Two proposed lower bounds for BeLi⁶⁺ at R = 1.1

In atomic units and in the continuum, h = −∇²/2 − 4/r₁ − 3/r₂, with the centres fixed 1.1 apart. E is its lowest level.
Test these claims.
(a) The 1s orbital of the first centre is that atom's exact ground state, so perturbing it to first order gives E ≥ −8 − 3·(1 − 5.4·e^(−8.8))/1.1.
(b) Each centre binds the electron by at most its own 1s energy, so E ≥ −8 − 9/2.

Final and intermediate bounds are rounded outwards (lower ones down, upper ones up) unless marked otherwise, with their coefficients and those of P rounded in the safe direction. The gap comes from the printed bounds.

1. A bound that holds. Put ξ = (r₁ + r₂)/1.1, η = (r₂ − r₁)/1.1, x = (1 − η)/2 and ψ = (ξ + c)^σ·e^(βη − pξ)P(x), with σ = 7.7/(2p) − 1. Then hψ/ψ + 2p²/1.1² = (GP/P − f)/(2r₁r₂), where y = 1/(ξ + c),
f = σ[2pc + σ + 1 − 2(p(c² − 1) + cσ)y + (σ − 1)(c² − 1)y²] and GP = x(1 − x)(4(p² − β²)P + 4βP′ − P″) + (1 − 2x)((2β − 1.1)P − P′).
By Barta's inequality, P > 0 and GP ≥ P·max f prove that h is at least −2p²/R², with R the distance between the centres. P comes from the power series, and a polynomial is nonnegative on [0, 1] if its coefficients' running sums are.
At p = 2.76, σ = 7.7/5.52 − 1 ≈ 0.39493, and c = 0.9 gives f ≤ 2.513 + 0.134y + 0.046y² ≤ 2.597 for 0 < y ≤ 1/1.9.
With β = 1.5, P = 1 − 0.7x + 3.1x² + 2.6x³ + 6.8x⁴ + 9.1x⁵ + 12x⁶ has GP − 2.597P = 0.003 + 0.1583x + 0.59962x² − 0.00468x³ − 0.4548x⁴ + 8.79298x⁵ + 669.43792x⁶ − 415.33584x⁷ − 257.6448x⁸, with running sums 0.003, 0.1613, 0.76092, 0.75624, 0.30144, 9.09442, 678.53234, 263.1965, 5.5517.
So E ≥ −2·2.76²/1.1² ≥ −12.592.

2. A trial state. Take e^(−2.34ξ)Y with Y = 1 + 1.3η + 1.7η² + 1.4η³ + 0.8η⁴. The volume element is (ξ² − η²)dξ dη. So for charges Z₁ and Z₂ and a decay rate w in ξ, ⟨h⟩ = 2⟨w²(ξ² − 1) + (1 − η²)Y′²/Y² − R(Z₁ + Z₂)ξ − R(Z₁ − Z₂)η⟩/(R²⟨ξ² − η²⟩), with separate averages over ξ and η. The weight e^(−4.68ξ) on ξ > 1 gives ⟨ξ⟩ = 142/117 and ⟨ξ²⟩ = 20789/13689. Also
Y² = 1 + 2.6η + 5.09η² + 7.22η³ + 8.13η⁴ + 6.84η⁵ + 4.68η⁶ + 2.24η⁷ + 0.64η⁸ and (1 − η²)Y′² = 1.69 + 8.84η + 20.79η² + 28.04η³ + 16.92η⁴ − 10η⁵ − 29.16η⁶ − 26.88η⁷ − 10.24η⁸.
The weight Y² has mean 39866/7875 on |η| < 1, and gives ⟨η⟩ = 55703/79732, ⟨η²⟩ ≈ 0.610575 and ⟨(1 − η²)Y′²/Y²⟩ ≈ 1.32360. So
⟨h⟩ ≈ 2(2.34²·0.51866 + 1.32360 − 7.7·1.21368 − 1.1·0.698628)/(1.1²(1.51866 − 0.610575)), and ⟨h⟩ ≤ −10.830.

3. The claims.
(a) comes to −10.726 (rounded down), and is false: the trial state lies at least 0.104 below it. E is concave in the second charge, so its tangent is an upper bound.
(b) comes to −12.5, which the bounds here don't decide. The argument fails. Each 1s energy uses the whole kinetic energy, and h has it only once.

Result: −12.592 ≤ E ≤ −10.83. The gap is 16.3% of the trial state's total binding, 10.83.